Vibrational levels v = 0 to 3 of ³²S¹H

The ²Π state of ³²S¹H, not rotating and with electron spin ignored, is modelled in cm⁻¹ on the whole line by

H = −55.9 d²/dx² + V, V = 32760y² + 600y³ + 1700y⁴ + 700y⁵ + 600y⁶, y = 1 − e⁻ˣ < 1.

Here x = 1.8(r − 1.341) for a bond length r in Å, and the reduced mass 0.97703 u gives the kinetic coefficient K = 55.9. V was fitted to CCSD(T)/def2-TZVPP energies from 1.07 to 1.92 Å (rms error 3 cm⁻¹ about its unrounded minimum) and made to keep a single well outside that range; the rounded numbers define H.

Enclose the eigenvalues E₀ < … < E₃. Could a single Morse curve have these 4 levels? All claims are about this model, not about experiment.

Bounds, including derived ones and any figure marked "at least", are rounded outwards (lower ones down, upper ones up). Unless stated otherwise, widths and differences come from the printed numbers.

A lower bound on E₃ from a trial function needs one on E₄ first. The Morse curve M = 33400(y + 0.003)² − 94 lies under V, since V − M ≈ 93.7 − 200.4y − 640y² + 600y³ + 1700y⁴ + 700y⁵ + 600y⁶ is never negative for y ≤ 1 (Sturm's theorem). Its levels, 2741.007(v + ½) − 55.9(v + ½)² − 94, are lower bounds by the min–max principle: E₀ ≥ 1262.5, E₁ ≥ 3891.7, E₂ ≥ 6409.1, E₃ ≥ 8814.7 and E₄ ≥ 11108.5.

As trial functions take φ_v = exp(−(23.94 − v)x − 24.4e⁻ˣ) L_v^(47.88 − 2v)(48.8e⁻ˣ), with L a Laguerre polynomial. They are the eigenfunctions of a Morse curve close to 33281(y + 0.00164)², and their mean energies ε and variances σ² are rational. Kato's inequalities, ε − σ²/(β − ε) ≤ E_v ≤ ε + σ²/(ε − α) for E_(v−1) ≤ α < ε < β ≤ E_(v+1), pass each level's best bound so far to its neighbour. Going down, the first step is 8864.8627 − 1305.0/(11108.5 − 8864.8627) for E₃. Going up from E₀ ≤ 1341.772, the first step is 3948.4406 + 392.14/2606.6686 for E₁.

v | ε | σ² | lower | upper
0 | 1341.7715 | 227.2 | 1341.684 | 1341.772
1 | 3948.4406 | 392.14 | 3948.284 | 3948.592
2 | 6455.9528 | 453.07 | 6455.764 | 6456.134
3 | 8864.8627 | 1305.0 | 8864.280 | 8865.405

Lehmann's method uses all functions at once: if (H − λ)(H − 11108.5) is negative on a j-dimensional space, at least j levels lie between λ and 11108.5, and as at most 4 lie below that, E_(4−j) > λ. Take exp(−(20.94 + k)x − 24.4e⁻ˣ) for k = 0, …, N − 1, which span φ₀ to φ₃ at N = 4. With Ritz values from above, the widths, in parts per million of the fundamental (2607 cm⁻¹), are as follows. The first row is the table above, and the others are taken before rounding. Only the first row's time includes optimizing the exponents.

functions | E₀ | E₁ | E₂ | E₃ | time
one each | 34 | 120 | 140 | 430 | 500 ms
N = 4 | 0.35 | 9.6 | 29 | 210 | 7 ms
N = 8 | <0.001 | 0.0017 | 0.016 | 24 | 10 ms
N = 12 | <0.001 | <0.001 | <0.001 | 0.013 | 10 ms

Combining the same 4 functions divides the width by 97 for E₀, and by 2.0 for E₃. For v = 1, ε is provably below E_v (by 0.0022), so the mean alone would have been a false upper bound. The best of these enclosures for ³²S¹H, rounded outwards, are:

v | E_v | E_v − 2E_(v−1) + E_(v−2)
0 | [1341.7050, 1341.7051] | –
1 | [3948.4428, 3948.4429] | –
2 | [6455.9307, 6455.9308] | [−99.2501, −99.2497]
3 | [8864.5305, 8864.5307] | [−98.8883, −98.8878]

A Morse spectrum has equal second differences, so these levels are not one. Extrapolating it from the lowest three gives 3E₂ − 3E₁ + E₀ for v = 3. That lies in [8864.1684, 8864.1691], and is too low by at least 0.36 cm⁻¹.

Gaps and ratios use the printed bounds unless stated. Intermediate decimals and uncertified values are each rounded from full precision.